Bounds on ground-state correlations in the extended Hubbard model on the chain of face-sharing octahedra at n = 13/9

Spin-½ electrons move on an infinite one-dimensional lattice with sites A, B and C in each cell. Each cell's bonds, with the far end's cell offset in brackets, are of two types:
  α (in triangles): A–B, A–C, B–C, with t = 1, V = 1
  β (between triangles): A–B(1), A–C(1), B–A(1), B–C(1), C–A(1), C–B(1), with t = 0.25, V = 0.25
Each site has six bonds.

  H = Σ_bonds [−t T_ij + V n_i n_j] + Σ_sites U d_i,

with T_ij = Σ_σ (c†_iσ c_jσ + h.c.), n_i = n_i↑ + n_i↓ and d_i = n_i↑ n_i↓. Here U = 5. There are n = 13/9 electrons per site, or 13/3 per cell, and e is the ground-state energy per site. What can be proved about ⟨d(A0)⟩ and ⟨T(A0,B1)⟩ and about other local means, in any ground state averaged over the translations and point symmetries of H? Sites are named by position, so B1 is site B of cell 1.

Bounds and proved ranges are rounded outwards (lower ends down, upper ends up), and a tiny safety margin can shift even round values. Percentages and ratios come from the printed numbers.

Averaging also over spin rotations changes none of the means bounded here. The state's expectation values (moments) have the given density, and obey four more kinds of constraint. Minimizing and maximizing a mean over all symmetric moments that do so is a semidefinite program, whose dual certifies the range.

Positivity: ⟨O†O⟩ ≥ 0 for every O on one bond, and for all linear combinations of the following. Operators are taken from windows: those of radius 0 to 3, counted in bonds, around the sites A0 B0 C0 A1 B1 hold 5, 12, 18 and 24 sites. The largest supplies c_i; b_i. That of radius 0 supplies S_i; {n_i, n_i²}; c_i c_i; c†_i c_j; c_i c_j; ñ_i c_j; S_i c_j; c†_i c_j c_j; S_i S_j; S_i c_l; ñ_i c_l. Here a pair i, j is a bond; l is two bonds from i; ñ_i = n_i − 1; b_iσ = (2n_i,−σ − 1)c_iσ; S is the spin. Adjoints and all spin components are included. Positivity is also imposed for all O on the sites A0 B0 C0 A1. These involve 804 moments and give e ≥ 4.5918.

Energy: a ground state lies below every trial state. Uncorrelated sites, filled at random so as to minimize just the on-site terms, have energy 289/54. A Hartree–Fock state in a tripled cell (local spins up to 0.33, a net spin of 0.15 per site, densities that differ by up to 0.30 on equivalent sites) gives e ≤ 4.6585. Matrix-product states of bond dimension 16, 40 and 100 give e ≤ 4.6458, 4.6399 and 4.6382. So the moments' energy is held below 4.6382.

Stationarity: ⟨[H, O]⟩ = 0 for every number-conserving O. A search among O of low degree gave two independent equations with no new moments.

Stability: the state is a ground state of H − μN for some chemical potential μ, so ⟨O†[H − μN, O]⟩ ≥ 0. This is imposed for linear combinations of one-site operators from the window of radius 0. Since μ is unknown, they have to conserve N. For Hermitian O it is the sum rule ⟨[O, [H, O]]⟩ ≥ 0, and with X_ij = Σ_σ (c†_iσ c_jσ + h.c.) n_i,−σ:
  O = d(A0) gives 2⟨X(A0,B0)⟩ + ⟨X(A0,B1)⟩ ≥ 0;
  O = n(A0) gives 2⟨T(A0,B0)⟩ + ⟨T(A0,B1)⟩ ≥ 0.

The table has the proved ranges as constraints are added, and then as some are weakened again.
constraints | ⟨d(A0)⟩ | ⟨T(A0,B1)⟩ | seconds
single bonds and energy | 0.4444 to 0.6461 | −1.112 to 1.112 | <0.1
positivity and energy | 0.4444 to 0.4699 | 0.104 to 0.395 | 9
+ stationarity | 0.4444 to 0.4643 | 0.104 to 0.394 | 9
+ stability | 0.4444 to 0.4643 | 0.104 to 0.394 | 9
all four, with the mean-field ceiling 4.6585 | 0.4444 to 0.4688 | 0.062 to 0.414 | 9
no energy ceiling | 0.4444 to 0.7223 | −0.001 to 0.688 | 7
no energy ceiling and no stability | 0.4444 to 0.7223 | −0.689 to 0.689 | 7
For ⟨d(A0)⟩, stationarity narrows the range by 22%. With no ceiling it is 14 times as wide. For ⟨T(A0,B1)⟩, stationarity narrows the range hardly at all. With no ceiling it is 2.4 times as wide, and there stability cuts 50% of the range.

With all constraints, and P_ij = c†_i↑ c†_i↓ c_j↓ c_j↑ + h.c., the proved ranges are these, beside uncertified values.
mean | bonds apart | proved range | best trial state | mean field
⟨d(A0)⟩ | 0 | 0.4444 to 0.4643 | 0.4486 | 0.4467
⟨T(A0,B1)⟩ | 1 | 0.104 to 0.394 | 0.196 | 0.116
⟨T(A0,B0)⟩ | 1 | 0.452 to 0.556 | 0.546 | 0.555
⟨T(A0,A1)⟩ | 2 | −0.722 to −0.209 | −0.383 | −0.231
⟨S(A0)·S(B1)⟩ | 1 | −0.177 to 0.071 | −0.061 | −0.006
⟨S(A0)·S(B0)⟩ | 1 | −0.093 to 0.060 | 0.035 | 0.053
⟨S(A0)·S(A1)⟩ | 2 | −0.282 to 0.078 | −0.112 | −0.009
⟨n(A0) n(B1)⟩ | 1 | 2.003 to 2.123 | 2.071 | 2.074
⟨n(A0) n(B0)⟩ | 1 | 1.984 to 2.052 | 2.004 | 2.001
⟨n(A0) n(A1)⟩ | 2 | 1.981 to 2.183 | 2.083 | 2.076
⟨P(A0,B1)⟩ | 1 | −0.022 to 0.026 | 0.001 | 0.001
⟨P(A0,B0)⟩ | 1 | −0.012 to 0.029 | 0.001 | 0.001

The sign of the spin correlation is left open for ⟨S(A0)·S(B1)⟩, ⟨S(A0)·S(B0)⟩ and ⟨S(A0)·S(A1)⟩. The ranges prove, for instance, ⟨T(A0,B0)⟩ > ⟨T(A0,B1)⟩. They exclude none of the mean-field values. The energy itself is known to 6.5% of the 0.7137 gained over the uncorrelated sites: 4.5918 ≤ e ≤ 4.6382.